Free energy of a mixed-spin Heisenberg cluster on an antiprism over a 4-gon

Quantum spins a, c, e, g of size 1 and b, d, f, h of size 1/2 have H = ΣJ S·S′ = a·b + a·h + b·c + c·d + d·e + e·f + f·g + g·h − (a·c + a·g + b·d + b·h + c·e + d·f + e·g + f·h). With ħ and Boltzmann's constant 1, bound F = −T ln Z at T = 1.

Bounds are rounded outwards (lower ones down, upper ones up), and the gaps between them come from the printed numbers.

There are 3⁴ × 2⁴ = 1296 states. With X = S(S + 1) = 2 and 3/4, the means mₙ of Hⁿ over them are m₁ = 0, m₂ = ΣJ²XX′/3 = (8×(3/4)×2 + 4×2² + 4×(3/4)²)/3 = 121/12 and, with eight triangles, abc, abh, agh, bcd, cde, def, efg and fgh, m₃ = (2/3)ΣΠ(JX) − ΣJ³XX′/6 = (2/3)(−4×3 − 4×9/8) − (−25/4)/6 = −239/24. Exact integer traces give the next ones as 5393/18, −199135/216, 540055/36, −35772821/432.

Adding angular momenta, b·(a + c) ≥ −3/2, −c·(a + e) ≥ −2, −g·(a + e) ≥ −2, h·(a + g) ≥ −3/2, −d·(b + f) ≥ −1/2, −h·(b + f) ≥ −1/2, d·(c + e) ≥ −3/2 and f·(e + g) ≥ −3/2, so H ≥ −11. Likewise b·(a + c) ≤ 1, −c·(a + e) ≤ 3, −g·(a + e) ≤ 3, h·(a + g) ≤ 1, −d·(b + f) ≤ 1, −h·(b + f) ≤ 1, d·(c + e) ≤ 1 and f·(e + g) ≤ 1, so H ≤ 12.

Z/1296 is the mean over the spectrum of φ(x) = exp(−x), whose derivatives alternate in sign. A Gauss, Radau or Lobatto rule replaces the spectrum by a few weighted nodes with the same first K moments. It fixes none, one or both of those two ends as nodes, and the others are the roots of an orthogonal polynomial. By Hermite's remainder it overestimates Z if it has a node at −11, and otherwise underestimates it.
K = 2: Radau gives (1/13) φ(−11) + (12/13) φ(11/12) ≈ 4606 + 0.4, so F ≥ −15.603.
   Radau gives 0.9346 φ(−121/144) + (121/1849) φ(12) ≈ 2.165 + 4×10⁻⁷, so F ≤ −7.939.
K = 3: Lobatto gives 0.046950 φ(−11) + 0.92265 φ(481/2926) + 0.030399 φ(12) ≈ 2811 + 1 + 2×10⁻⁷, so F ≥ −15.109.
   Gauss, from the roots of 1452x² + 1434x − 14641, gives 0.4232 φ(−3.707) + 0.5768 φ(2.720) ≈ 17.24 + 0.04, so F ≤ −10.016.
K = 4: Radau, from the roots of x² − 1.0633x − 8.2033, gives 0.015101 φ(−11) + 0.5538 φ(−2.381) + 0.4311 φ(3.445) ≈ 904.2 + 6.0 + 0.01, so F ≥ −13.981.
   Radau, from the roots of 507972x² + 1281774x − 4466551, gives 0.3164 φ(−4.484) + 0.6758 φ(1.961) + 0.007798 φ(12) ≈ 28.03 + 0.10 + 5×10⁻⁸, so F ≤ −10.503.
K = 5: Lobatto, from the roots of x² + 0.2562x − 8.420, gives 0.0108266 φ(−11) + 0.4577 φ(−3.033) + 0.5280 φ(2.776) + 0.003424 φ(12) ≈ 648.2 + 9.5 + 0.03 + 2×10⁻⁸, so F ≥ −13.656.
   Gauss, from the roots of x³ + 2.79428x² − 26.9539x − 18.2173, gives 0.11436 φ(−6.5065) + 0.6228 φ(−0.6429) + 0.2628 φ(4.355) ≈ 76.56 + 1.18 + 0.003, so F ≤ −11.520.
K = 6: Radau, from the roots of x³ − 0.578373x² − 23.3676x + 9.44957, gives 0.005589 φ(−11) + 0.2213 φ(−4.754) + 0.5959 φ(0.4032) + 0.1772 φ(4.930) ≈ 334.6 + 25.7 + 0.4 + 0.001, so F ≥ −13.056.
   Radau, from the roots of x³ + 4.75735x² − 22.0004x − 35.4784, gives 0.079008 φ(−7.1422) + 0.5681 φ(−1.335) + 0.3517 φ(3.720) + 0.001199 φ(12) ≈ 99.88 + 2.16 + 0.01 + 7×10⁻⁹, so F ≤ −11.792.

Twenty traces took 1 s. Gaps are relative to −T ln 1296 − F, which is 5.34 at the last row's midpoint, and some odd K are skipped.
K | F ≥ | F ≤ | gap
6 | −13.056 | −11.792 | 24%
7 | −12.894 | −12.230 | 12%
8 | −12.655 | −12.331 | 6.1%
9 | −12.602 | −12.458 | 2.7%
10 | −12.540 | −12.482 | 1.1%
12 | −12.5151 | −12.5077 | 0.14%
14 | −12.51140 | −12.51074 | 0.012%
16 | −12.511051 | −12.511005 | 0.00086%
18 | −12.5110259 | −12.5110234 | 4.7×10⁻⁵%
For the lower bound at K = 6, the bond-by-bond floor −13 gives −13.886, and the floor −10.43 from a certified diagonalization gives −12.852.

The susceptibility has χT = tr M²e^(−H/T)/Z, with M = ΣSᶻ. The same rules bound that trace, on the spectrum weighted by M², and it is divided by the opposite bound on Z. The mean of M² over all states is ΣX/3 = 11/3, that of M²H is (2/9)ΣJXX′ = −25/18, and higher powers of H give 3377/108, −3353/54, 90413/108, −390005/108. With K = 12:
T | F ≥ | F ≤ | χT ≥ | χT ≤
4 | −30.026 | −30.025 | 3.800 | 3.801
2 | −17.168 | −17.167 | 3.488 | 3.489
1 | −12.516 | −12.507 | 2.59 | 2.63
1/2 | −11.36 | −11.20 | 1.49 | 2.87
1/4 | −11.14 | −10.67 | 0.24 | 13.10